A Delsarte–Yudin test of the 3-element subsets of 9 objects as a ground state of 1/(r² + 2) on S⁷

N = 84 classical particles lie on the unit sphere in ℝ⁸, and r is the chord between two. The energy E sums 1/(r² + 2) over all 3486 pairs, and E₀ is its minimum. The candidate is the vectors in ℝ⁹ with 3 entries 6 and 6 entries −3, normalized, in the hyperplane of zero sum.

Bounds are rounded outwards (lower ones down, upper ones up). Unlike other decimals, differences from a bound (also as percentages) use its printed value.

Each has squared length 162. Moving j of the positive entries, in C(3, j) C(6, j) ways, lowers the dot product by 81j, so the inner product of the unit vectors is 1 − (1/2)j.

With t = x·y = 1 − r²/2, a pair has f(t) = 1/(4 − 2t). The zonal polynomials of S⁷ are P₁ = t, P₂ = (8t² − 1)/7, P₃ = (10t³ − 3t)/7, P₄ = (40t⁴ − 20t² + 1)/21, P₅ = (56t⁵ − 40t³ + 5t)/21, P₆ = (896t⁶ − 840t⁴ + 180t² − 5)/231, … Decimals are calculated from unrounded values, and then rounded.
t | partners n | f | P₂ | P₃ | P₄ | P₅
−1/2 | 20 | 1/5 | 1/7 | 1/28 | −1/14 | 1/28
0 | 45 | 1/4 | −1/7 | 0 | 1/21 | 0
1/2 | 18 | 1/3 | 1/7 | −1/28 | −1/14 | −1/28
So E/N = ½ Σ n f = 85/8. The candidate's structure factors S_k = 1 + Σ n P_k are S₁ = 0, S₂ = 0, S₃ = 15/14, S₄ = 3/7, S₅ = 15/14, S₆ = 3/11, so it's a 2-design. Any configuration's S_k are sums of squares, and for h = Σ c_k P_k,
2E/N = 84c₀ − h(1) + Σ n (f − h) + Σ_(k≥1) c_k S_k.
A bound needs h ≤ f and c₁, c₂, … ≥ 0.

Interpolating f at its own −1/2, −1/2, 0, 0, 1/2, 1/2 gives Newton coefficients 1/5, 2/25, 1/25, 1/50, 1/75, 2/225, and h = 1163/4500 + (1219/9000) P₁ + (14/225) P₂ + (59/2250) P₃ + (7/750) P₄ + (1/300) P₅. It proves E₀/N ≥ 10.6071, and misses the candidate by (c₃S₃ + c₄S₄ + c₅S₅)/2 ≈ 0.018.

In an ideal 5-design, the 83 partners would have Σt = −1, Σt² = 19/2, Σt³ = −1, Σt⁴ = 43/20, Σt⁵ = −1. Gauss quadrature puts them at the roots of 100t³ + 70t² − 16t − 7, that is at −0.7904, −0.2558, 0.3462, with weights 3.69, 42.43, 36.88. Let h touch f nearby. The divided differences of f at −2/3, −2/3, −1/3, −1/3, 1/3, 1/3 are
order 0: 3/16, 3/16, 3/14, 3/14, 3/10, 3/10
order 1: 9/128, 9/112, 9/98, 9/70, 9/50
order 2: 27/896, 27/784, 27/490, 27/350
order 3: 81/6272, 81/3920, 81/2450
order 4: 243/31360, 243/19600
order 5: 729/156800
Newton's products expand as
t + 2/3 = 2/3 + P₁
(t + 2/3)² = 41/72 + (4/3) P₁ + (7/8) P₂
(t + 2/3)²(t + 1/3) = 77/216 + (107/90) P₁ + (35/24) P₂ + (7/10) P₃
(t + 2/3)²(t + 1/3)² = 1733/6480 + (47/45) P₁ + (245/144) P₂ + (7/5) P₃ + (21/40) P₄
(t + 2/3)²(t + 1/3)²(t − 1/3) = 161/3888 + (841/3240) P₁ + (301/432) P₂ + (47/45) P₃ + (7/8) P₄ + (3/8) P₅
So h = 0.2584032 + 0.1351449 P₁ + (11043/179200) P₂ + (38799/1568000) P₃ + (729/89600) P₄ + (2187/1254400) P₅. The slack f − h = (729/156800)(t + 2/3)²(t + 1/3)²(t − 1/3)²/(2 − t) is nonnegative on [−1, 1). Hence E₀/N ≥ (84c₀ − h(1))/2 ≈ (84 × 0.2584032 − 24/49)/2, and
10.6080 ≤ E₀/N ≤ 10.6250.

These bounds differ by 0.0170, which is 17% of the 0.101 saved over random positions. Of the slack, 0.1% comes from t = −1/2, 1.7% from t = 0, 4.3% from t = 1/2, 78.1% from S₃, 10.3% from S₄ and 5.5% from S₅. The candidate is not a ground state: numerical descent reaches a verified E/N ≤ 10.6084, which is below the candidate's E/N by 0.0166, or 98% of the gap. So 10.6080 ≤ E₀/N ≤ 10.6084.

Lower degrees give 10.31 (degree 1, contacts at −0.012), 10.52 (degree 2, contacts at −1, 0.104), 10.602 (degree 3, contacts at −0.387, 0.293) and 10.607 (degree 4, contacts at −1, −0.299, 0.334).